Envelope bounds from Coulomb and oscillator tangents

(a) A particle in three dimensions has H = −∇² + V with V = −1/r − 8/(r + 1) + 8√(r² + 1) (ħ²/2m = 1). E(n, ℓ) is the level with n radial nodes and angular momentum ℓ. Enclose E(0, 0), E(0, 4) and E(0, 8).
(b) As in (a), with V = −8/r − 8/(r + 1) + 8√(r² + 1).

Bounds are rounded outwards (lower ones down, upper ones up). Percentage gaps come from the rounded numbers as printed.

(a) Here V′ = 1/r² + 8/(r + 1)² + 8r/√(r² + 1), and
  (r²V′)′ = 8r²(2r² + 3)/(r² + 1)^(3/2) + 16r/(r + 1)³ ≥ 0
  (V′/r)′ = −8r/(r² + 1)^(3/2) − 3/r⁴ − 8(3r + 1)/(r²(r + 1)³) ≤ 0
So V is convex in −1/r and concave in r². It lies above each tangent A − Z/r, with levels A − Z²/(2n + 2ℓ + 2)², and below each tangent B + ω²r², with levels B + ω(4n + 2ℓ + 3).

E(0, 0). The best Coulomb contact solves r³V′ = 2, near r = 0.581. At r = 3/5, Z = r²V′ = 17/8 + 108√34/425 and A = V + rV′ = 172√34/85 − 25/8, so E ≥ 172√34/85 − 25/8 − (17/16 + 54√34/425)² > 5.42. For the oscillator r³V′ = 9/2 near 0.792. At r = 3/4, ω² = V′/(2r) = 40528/6615 and B = V − rV′/2 = 159/245, so E ≤ 159/245 + 3√(40528/6615) < 8.08.

E(0, 4). The best Coulomb contact solves r³V′ = 50, near r = 1.82. At r = 7/4, Z = r²V′ = 513/121 + 343√65/130 and A = V + rV′ = 228√65/65 − 128/121, so E ≥ 228√65/65 − 128/121 − (513/1210 + 343√65/1300)² > 20.71. For the oscillator r³V′ = 121/2 near 1.94. At r = 2, ω² = V′/(2r) = 41/144 + 4√5/5 and B = V − rV′/2 = 24√5/5 − 155/36, so E ≤ 24√5/5 − 155/36 + 11√(41/144 + 4√5/5) < 22.27.

E(0, 8). The best Coulomb contact solves r³V′ = 162, near r = 2.70. At r = 8/3, Z = r²V′ = 633/121 + 4096√73/657 and A = V + rV′ = 1096√73/219 − 72/121, so E ≥ 1096√73/219 − 72/121 − (211/726 + 2048√73/5913)² > 31.60. For the oscillator r³V′ = 361/2 near 2.80. At r = 11/4, ω² = V′/(2r) = 38176/299475 + 16√137/137 and B = V − rV′/2 = 153√137/137 − 8566/2475, so E ≤ 153√137/137 − 8566/2475 + 19√(38176/299475 + 16√137/137) < 32.84.

The bounds, and their gap as a share of the state's kinetic energy, are
level | lower | upper | numerical (uncertified) | kinetic energy (uncertified) | gap
E(0, 0) | 5.42 | 8.08 | 7.085 | 3.63 | 73%
E(0, 4) | 20.71 | 22.27 | 21.860 | 7.92 | 20%
E(0, 8) | 31.60 | 32.84 | 32.504 | 11.4 | 11%

(b) Here V′ = 8/r² + 8/(r + 1)² + 8r/√(r² + 1), and
  (r²V′)′ = 8r²(2r² + 3)/(r² + 1)^(3/2) + 16r/(r + 1)³ ≥ 0
  (V′/r)′ = −8r/(r² + 1)^(3/2) − 24/r⁴ − 8(3r + 1)/(r²(r + 1)³) ≤ 0
So V is convex in −1/r and concave in r².

E(0, 0). The best Coulomb contact solves r³V′ = 2, near r = 0.238. At r = 1/4, Z = r²V′ = 208/25 + √17/34 and A = V + rV′ = 36√17/17 − 128/25, so E ≥ 36√17/17 − 128/25 − (104/25 + √17/68)² > −14.21. For the oscillator r³V′ = 9/2 near 0.470. At r = 1/2, ω² = V′/(2r) = 320/9 + 8√5/5 and B = V − rV′/2 = 18√5/5 − 272/9, so E ≤ 18√5/5 − 272/9 + 3√(320/9 + 8√5/5) < −3.40.

E(0, 4). The best Coulomb contact solves r³V′ = 50, near r = 1.66. At r = 5/3, Z = r²V′ = 89/8 + 500√34/153 and A = V + rV′ = 236√34/51 − 9/8, so E ≥ 236√34/51 − 9/8 − (89/80 + 50√34/153)² > 16.74. For the oscillator r³V′ = 121/2 near 1.79. At r = 7/4, ω² = V′/(2r) = 43520/41503 + 16√65/65 and B = V − rV′/2 = 81√65/65 − 9056/847, so E ≤ 81√65/65 − 9056/847 + 11√(43520/41503 + 16√65/65) < 18.52.

E(0, 8). The best Coulomb contact solves r³V′ = 162, near r = 2.59. At r = 8/3, Z = r²V′ = 1480/121 + 4096√73/657 and A = V + rV′ = 1096√73/219 − 72/121, so E ≥ 1096√73/219 − 72/121 − (740/1089 + 2048√73/5913)² > 28.92. For the oscillator r³V′ = 361/2 near 2.70. At r = 8/3, ω² = V′/(2r) = 4995/15488 + 12√73/73 and B = V − rV′/2 = 328√73/219 − 1809/242, so E ≤ 328√73/219 − 1809/242 + 19√(4995/15488 + 12√73/73) < 30.30.

The bounds, and their gap as a share of the state's kinetic energy, are
level | lower | upper | numerical (uncertified) | kinetic energy (uncertified) | gap
E(0, 0) | −14.21 | −3.40 | −13.389 | 18.4 | 59%
E(0, 4) | 16.74 | 18.52 | 17.795 | 9.42 | 19%
E(0, 8) | 28.92 | 30.30 | 29.846 | 12.3 | 11%